Four strictly correlated electrons in a row of two model atoms

On a continuous line, the density ρ is a sum of normalized peaks, with weights 1 for exp(−|x|) and 3 for exp(−2|x − 5|). Pairs at distance d repel with w = exp(−d/2). V is the least mean repulsion of any plan, a joint distribution of the four positions with density ρ.

Bounds on the repulsion are rounded outwards (lower ones down, upper ones up), but the terms of a sum to the nearest. Gaps come from the printed numbers.

Let N(x) be the mean number to the left of x. For falling, convex w, Seidl's plan is optimal (Colombo, De Pascale and Di Marino): draw t uniformly from (0, 1), and put the electrons where N(x) = t, t + 1, t + 2 and t + 3. It keeps the count in every interval as steady as whole numbers allow. Here the electrons' territories meet at x = 2.97, 4.80 and 5.20.

To bound its energy, cut t into K equal slices. Since w is convex, a pair's mean repulsion in a slice is at least w at its mean distance (Jensen), and at most the chord of w there, drawn across all distances that the positions' ranges allow (w at the least, if they are unbounded). For K = 5, with the chords from unrounded positions:
t | ranges of the positions | mean positions | repulsion ≥ | ≤
0 to 0.2 | −∞ to −0.92, 2.97 to 4.01, 4.80 to 4.89, 5.20 to 5.32 | −1.916, 3.640, 4.846, 5.258 | 0.0622 + 0.0340 + 0.0277 + 0.5472 + 0.4453 + 0.8138 ≥ 1.930 | 2.092
0.2 to 0.4 | −0.92 to −0.22, 4.01 to 4.35, 4.89 to 4.97, 5.32 to 5.46 | −0.530, 4.199, 4.929, 5.384 | 0.0940 + 0.0653 + 0.0520 + 0.6942 + 0.5529 + 0.7965 ≥ 2.254 | 2.269
0.4 to 0.6 | −0.22 to 0.22, 4.35 to 4.55, 4.97 to 5.04, 5.46 to 5.66 | −0.0002, 4.4532, 5.0012, 5.5546 | 0.1079 + 0.0820 + 0.0622 + 0.7603 + 0.5765 + 0.7583 ≥ 2.347 | 2.357
0.6 to 0.8 | 0.22 to 0.91, 4.55 to 4.69, 5.04 to 5.11, 5.66 to 6.01 | 0.529, 4.621, 5.073, 5.817 | 0.1293 + 0.1031 + 0.0711 + 0.7977 + 0.5499 + 0.6894 ≥ 2.340 | 2.357
0.8 to 1 | 0.91 to 2.97, 4.69 to 4.80, 5.11 to 5.20, 6.01 to ∞ | 1.724, 4.746, 5.157, 6.514 | 0.2207 + 0.1797 + 0.0912 + 0.8142 + 0.4131 + 0.5074 ≥ 2.226 | 2.710

Averaging over the slices, with the last upper bound standing for V in gap/V:
K | V ≥ | V ≤ | gap/V | time
1 | 2.17 | 4.35 | 98% | 0.01 s
2 | 2.19 | 2.72 | 24% | 0.01 s
5 | 2.2194 | 2.3570 | 6.2% | 0.03 s
20 | 2.2302 | 2.2484 | 0.82% | 0.08 s
100 | 2.23184 | 2.23383 | 0.089% | 0.3 s
500 | 2.232035 | 2.232281 | 0.011% | 2 s

The dual certificate is the Kantorovich potential u, whose slope at x is the leftward force from the other electrons when one is at x. With u(−∞) = 0, uncertified and from unrounded positions:
x | ρ | N(x) | the others | u′ | u
−3 | 0.025 | 0.025 | 3.2, 4.8, 5.2 | 0.04 | 0.08
−2 | 0.068 | 0.068 | 3.5, 4.8, 5.2 | 0.06 | 0.14
−1 | 0.18 | 0.184 | 4.0, 4.9, 5.3 | 0.09 | 0.21
0 | 0.50 | 0.500 | 4.5, 5.0, 5.6 | 0.13 | 0.32
1 | 0.18 | 0.817 | 4.7, 5.1, 6.1 | 0.18 | 0.47
2 | 0.075 | 0.936 | 4.8, 5.2, 6.6 | 0.28 | 0.69
3 | 0.080 | 1.003 | −5.3, 4.8, 5.2 | 0.36 | 1.04
4 | 0.42 | 1.194 | −0.9, 4.9, 5.3 | 0.54 | 1.48
5 | 3.0 | 2.497 | 0.0, 4.5, 5.5 | −0.04 | 1.95
6 | 0.41 | 3.796 | 0.9, 4.7, 5.1 | −0.62 | 1.38
7 | 0.055 | 3.972 | 2.5, 4.8, 5.2 | −0.42 | 0.87

Moving the peaks, with their shapes fixed (K = 200):
centres | V ≥ | V ≤
0, 2.5 | 2.8411 | 2.8423
0, 3.75 | 2.46526 | 2.46617
0, 7.5 | 2.02416 | 2.02492
0, 10 | 1.96205 | 1.96291